Ground-space overlaps and the gap of a 4-state chain with a matrix-product ground state

On an infinite chain with the states |0⟩, |1⟩, |2⟩, |3⟩, Ω has amplitudes ⋯A(s₁)A(s₂)⋯, where
A(0) = [[0,2], [1,−1]]
A(1) = [[1,0], [−1,−1]]
A(2) = [[0,2], [1,1]]
A(3) = [[3,0], [1,1]]
In H = Σhᵢ, each h projects 2 adjacent sites on the kernel of their density matrix in Ω. Bound the bulk gap Δ.

All bounds are rounded outwards (lower ones down, upper ones up). Percentages come from the printed bounds.

The entries of A(s₁)A(s₂) give the 2-site states that occur in Ω:
(1,1): 2|00⟩ − 2|01⟩ + 2|02⟩ + 2|03⟩ + |11⟩ + 3|13⟩ + 2|20⟩ − 2|21⟩ + 2|22⟩ + 2|23⟩ + 3|31⟩ + 9|33⟩
(1,2): −2|00⟩ − 2|01⟩ + 2|02⟩ + 2|03⟩ + 2|10⟩ + 2|12⟩ − 2|20⟩ − 2|21⟩ + 2|22⟩ + 2|23⟩ + 6|30⟩ + 6|32⟩
(2,1): −|00⟩ + 2|01⟩ − |02⟩ + 2|03⟩ − |10⟩ − |12⟩ − 4|13⟩ + |20⟩ + |22⟩ + 4|23⟩ + |30⟩ + |32⟩ + 4|33⟩
(2,2): 3|00⟩ + |01⟩ + |02⟩ − |03⟩ − |10⟩ + |11⟩ − 3|12⟩ − |13⟩ + |20⟩ − |21⟩ + 3|22⟩ + |23⟩ + |30⟩ − |31⟩ + 3|32⟩ + |33⟩
They span 4 of 16 dimensions. Products of length 1 span all 2×2 matrices and 2 sites have exactly 4 zero-energy states. So on any longer stretch those differ only by their end indices, and Ω is the infinite chain's only one.

Lower bounds. Let εₘ be the least nonzero level of m consecutive terms with open ends. Terms more than 1 apart commute, so their products are ≥ 0, and ‖h‖ ≤ 1. Squaring the block and adding its translates, as Knabe did, then gives Δ ≥ (mεₘ − 1)/(m − 1), which no length below makes positive. Gosset and Mozgunov's weights j(m + 1 − j) on the terms give (25/21)(ε₄ − 1/5) at m = 4. A semidefinite program also finds a γ for which H² − γH splits into positive m-term pieces and positive distant products, so Δ ≥ γ.
m | largest matrix | εₘ ≥ | Gosset–Mozgunov | unknowns in the program | γ | seconds
2 | 64 | 0.2656 | none | 78 | 0.171 | 0.05
3 | 256 | 0.2401 | none | 1830 | 0.2491 | 4
4 | 1024 | 0.2341 | 0.0405 | – | not run | 0.9

The transfer map E(X) = ΣA(s)XA(s)ᵀ is [[10,0,0,8], [2,2,4,0], [2,4,2,0], [4,2,2,4]] on X₁₁,X₁₂,X₂₁,X₂₂. From (x + 2)(x − 2)(x − 4)(x − 14) = 0 its top eigenvalue is λ = 14, with left eigenvector L = [[5,1], [1,4]] and right R = [[4,1], [1,2]]. The next in modulus is 4, so the correlation length is 0.798.

Inner products of n-site ground states are entries of Eⁿ:
E²: [[132,16,16,112], [32,20,16,16], [32,16,20,16], [64,20,20,48]]
E³: [[1832,320,320,1504], [456,136,144,320], [456,144,136,320], [912,216,216,704]]
E⁴: [[25616,4928,4928,20672], [6400,1488,1472,4928], [6400,1472,1488,4928], [12800,2704,2704,10112]]
They fix δ = ‖G_XY G_YZ − G_XYZ‖, where G projects on the zero-energy states of adjacent stretches X, Y, Z. Following Fannes, Nachtergaele and Werner, cover the chain by blocks XY of m terms, s = |X| = |Z| sites apart. Each is at least εₘ(1 − G), and those projectors add up to an operator with gap at least 1 − 2δ. Averaging over the s placements gives Δ ≥ (s/m)εₘ(1 − 2δ):
2+1+2 sites: δ ≤ 0.655, no bound
2+2+2 sites: δ ≤ 0.198, Δ ≥ (2/3)·0.2401·0.604 ≥ 0.0966
3+2+3 sites: δ ≤ 0.185, Δ ≥ (3/4)·0.2341·0.63 ≥ 0.110
Nachtergaele's martingale method instead sorts an excitation by the leftmost site Z at which it leaves the ground space. If YZ has n sites and m terms, X is infinite and δ√n < 1, then Δ ≥ εₘ(1 − δ√n)²/m:
∞+2+1 sites: δ ≤ 0.214, δ√3 ≤ 0.371, Δ ≥ 0.2656·0.629²/2 ≥ 0.0525
∞+3+1 sites: δ ≤ 0.0744, δ√4 ≤ 0.149, Δ ≥ 0.2401·0.851²/3 ≥ 0.0579
∞+4+1 sites: δ ≤ 0.0218, δ√5 ≤ 0.049, Δ ≥ 0.2341·0.951²/4 ≥ 0.0529

One site has density matrix [[52,−1,52,53], [−1,42,−23,18], [52,−23,84,83], [53,18,83,242]]/420. A single mode Σₓe^(ikx)(Oₓ − ⟨O⟩)Ω is orthogonal to Ω, so Δ is at most its energy f/S, where f and S are the Fourier sums over all x of ⟨O₀†HOₓ⟩ and of the connected Cₓ = ⟨O₀†Oₓ⟩. Cₓ and S come from unrounded values. The 9 best distinct bounds from the |s⟩⟨t|, with k the best multiple of π/2 or π/3 for each O:
O | ⟨O⟩ | C₀, C₁, C₂ | f | k | S | Δ ≤
|0⟩⟨1| | −1/420 | 0.100, −0.0150, 0.000918 | 0.139 − 0.0302 cos k | π | 0.133 | 1.28
|1⟩⟨1| | 1/10 | 9/100, −6/1225, −12/8575 | 0.1273 − 0.03398 cos k | 0 | 267/3500 | 1.23
|1⟩⟨3| | 3/70 | 0.574, 29/1225, 53/8575 | 0.839 + 0.0399 cos k | 0 | 0.636 | 1.39
|2⟩⟨2| | 1/5 | 4/25, 58/3675, 0.00451 | 0.229 + 0.00590 cos k | 0 | 536/2625 | 1.16
|2⟩⟨3| | 83/420 | 0.537, 0.0263, 0.0216 | 0.674 + 0.0140 cos k | 0 | 0.647 | 1.07
|3⟩⟨0| | 53/420 | 0.108, 0.0222, 0.00988 | 0.1193 + 0.02237 cos k | 0 | 0.1797 | 0.789
|3⟩⟨1| | 3/70 | 481/4900, 29/1225, 53/8575 | 0.1053 + 0.03892 cos k | 0 | 981/6125 | 0.901
|3⟩⟨2| | 83/420 | 0.161, 0.0263, 0.0216 | 0.154 + 0.0130 cos k | 0 | 0.271 | 0.617
|3⟩⟨3| | 121/210 | 0.244, 0.0459, −0.00969 | 0.265 + 0.0339 cos k | π/3 | 0.313 | 0.901
Optimizing a plane wave of one tensor that replaces the A's on 1, 2, 3, 4 sites (12, 48, 192, 768 parameters, 4 s) gives Δ ≤ 0.2587, 0.2562, 0.2559, 0.2559 at k = 0.

So 0.2491 ≤ Δ ≤ 0.2559, a width of 2.7% of the upper bound. Overlapping blocks reach 43% of the upper bound, and the martingale method 23%.